Ground-state phase diagram of the 4-state Potts model on the lattice of corner-sharing octahedra

The infinite lattice of corner-sharing octahedra consists of the integer points (x, y, z) with exactly one odd coordinate, with metric R² = x² + y² + z². Each site has one of 4 colours s, and H = Σ J δ(sᵢ, sⱼ), counting each pair once, with couplings labelled by symmetry class.

class | R² | example | pairs per site
1 | 2 | (1,0,0) to (0,1,0) | 4
2 | 4 | (0,1,0) to (2,1,0), ends share 2 class-1 neighbours | 2
2′ | 4 | (−1,0,0) to (1,0,0), ends share 4 class-1 neighbours | 1

Bound the ground-state energy per site, E₀, for all real J₁, J₂ and J₂′.

With spatial averages P = ⟨δ(sᵢ, sⱼ)⟩, the energy per site is E = 4J₁P₁ + 2J₂P₂ + J₂′P₂′. An inequality that holds in every state of a small cluster can be averaged over all the cluster's symmetry images. That makes it a linear constraint on these moments in any configuration, periodic or not. Below, a, b, c, … are the values on a cluster's sites, in order, and brackets give the classes of their pairs.

On the right triangle a (−1,0,0), b (1,0,0), c (0,1,0) [ac, bc in class 1; ab in 2′], weights 1, 1, −1 give ⟨Σ N²⟩ = 3 − 4P₁ + 2P₂′ ≥ 1, or L₁ = 1 − 2P₁ + P₂′ ≥ 0. Here N is the total weight of the sites of one colour, and 4 integers with a given sum have the least Σ N² when as equal as possible.
On the right triangle a (1,0,0), b (0,1,0), c (2,1,0) [ab, ac in 1; bc in 2], weights −1, 1, 1 give ⟨Σ N²⟩ = 3 − 4P₁ + 2P₂ ≥ 1, or L₂ = 1 − 2P₁ + P₂ ≥ 0.
On the regular octahedron a (0,0,−1), b (0,−1,0), c (−1,0,0), d (1,0,0), e (0,1,0), f (0,0,1) [ab, ac, ad, ae, bc, bd, bf, ce, cf, de, df, ef in 1; af, be, cd in 2′], unit weights give ⟨Σ N²⟩ = 6 + 24P₁ + 6P₂′ ≥ 4+4+1+1, or L₃ = −2 + 12P₁ + 3P₂′ ≥ 0.

These, with the obvious P₁ ≥ 0, P₂ ≥ 0, 1 − P₂ ≥ 0, P₂′ ≥ 0 and 1 − P₂′ ≥ 0, enclose a polytope with 10 vertices. As E is linear, its least value at a vertex bounds E₀ from below.

vertex | k with Lₖ = 0 | P₁ | P₂ | P₂′ | E
I | 1, 2 | 1 | 1 | 1 | 4J₁ + 2J₂ + J₂′
II | – | 0 | 1 | 1 | 2J₂ + J₂′
III | 1, 2 | 1/2 | 0 | 0 | 2J₁
IV | 3 | 1/6 | 0 | 0 | 2J₁/3
V | 3 | 0 | 1 | 2/3 | (6J₂ + 2J₂′)/3
VI | 2 | 1/2 | 0 | 1 | 2J₁ + J₂′
VII | 1 | 1/2 | 1 | 0 | 2J₁ + 2J₂
VIII | 3 | 1/6 | 1 | 0 | (2J₁ + 6J₂)/3
IX | – | 0 | 0 | 1 | J₂′
X | 3 | 0 | 0 | 2/3 | 2J₂′/3

Periodic structures realize these:
I: colour 1 everywhere.
II: colour 1 at (1,0,0); colour 2 at (0,1,0); otherwise colour 3, with periods (2,0,0), (0,2,0), (0,0,2) (3-site cell).
III: colour 1 where x − y + z ≡ 1 mod 4; otherwise colour 2 (6-site cell).
IV: colour 1 at (0,0,1); colour 2 at (0,0,3); colour 3 at (1,0,2), (0,1,2); otherwise colour 4, with periods (2,2,0), (2,0,2), (0,2,2) (6-site cell).
V: colour 1 at (0,0,1); colour 2 at (0,0,3); colour 3 at (1,0,0), (1,0,2); otherwise colour 4, with periods (2,0,0), (0,2,0), (0,0,4) (6-site cell).
VI: colour 1 at (0,1,0), (1,2,0), (0,3,0), (0,0,1), (1,0,2), (0,0,3); otherwise colour 2, with periods (2,2,2), (2,−2,2), (−2,2,2) (12-site cell).
VII: colour 1 at (1,0,0), (0,1,0), (2,1,0), (1,2,0), (0,0,1), (2,0,1), (0,2,1), (2,2,1), (1,0,2), (0,1,2), (2,1,2), (1,2,2); otherwise colour 2, with periods (4,0,0), (0,4,0), (0,0,4) (24-site cell).
VIII: colour 1 at (0,1,0), (2,1,0), (0,1,2), (2,1,2); colour 2 at (0,3,0), (2,3,0), (0,3,2), (2,3,2); colour 3 at (1,0,0), (1,2,0), (0,0,1), (2,0,1), (0,2,1), (2,2,1), (1,0,2), (1,2,2); otherwise colour 4, with periods (4,0,0), (0,4,0), (0,0,4) (24-site cell).
IX: colour 1 at (1,2,0), (3,2,0), (0,0,1), (2,1,2), (2,3,2), (0,0,3); colour 2 at (0,1,0), (0,3,0), (2,0,1), (1,2,2), (3,2,2), (2,0,3); colour 3 at (1,0,0), (3,0,0), (2,2,1), (0,1,2), (0,3,2), (2,2,3); otherwise colour 4, with periods (4,0,0), (0,4,0), (0,0,4) (24-site cell).
X: colour 1 at (0,1,−2), (1,2,0), (0,0,1), (2,1,2), (0,2,3), (1,0,4); colour 2 at (1,0,−2), (0,1,0), (0,3,0), (2,0,1), (1,2,2), (0,0,3); colour 3 at (0,0,−1), (2,1,0), (0,2,1), (1,0,2), (3,0,2), (0,1,4); otherwise colour 4, with periods (4,0,0), (0,4,0), (2,2,4) (24-site cell).

As all 10 are realized, the bound is always exact. A realized vertex is a ground state wherever no adjacent vertex (in brackets) is lower, for example:
IV: J₁ ≥ 0 (III), J₂ ≥ 0 (VIII), J₂′ ≥ J₁ (X).
V: J₂′ ≥ 0 (II), J₁ ≥ J₂′ (VIII), J₂ ≤ 0 (X).
VI: J₁ + J₂ ≥ 0 (I), J₂′ ≤ 0 (III), J₁ ≤ 0 (IX).
VII: 2J₁ + J₂′ ≥ 0 (I), J₂ ≤ 0 (III), J₁ ≤ 0 (VIII).
VIII: J₂ ≤ 0 (IV), J₂′ ≥ J₁ (V), J₁ ≥ 0 (VII).
IX: J₂ ≥ 0 (II), J₁ ≥ 0 (VI), J₂′ ≤ 0 (X).
X: J₁ ≥ J₂′ (IV), J₂ ≥ 0 (V), J₂′ ≥ 0 (IX).

The last table starts from the box in which each moment has its own range, and admits the Lₖ by cluster size. It counts the region's vertices and those that a structure realizes. The searches whose results were kept took 0.1 s, with candidate clusters and inequalities already listed.

inequalities | vertices | realized | relative volume
none | 8 | 3 | 1.64
up to 3 sites | 8 | 6 | 1.09
up to 6 sites | 10 | 10 | 1.00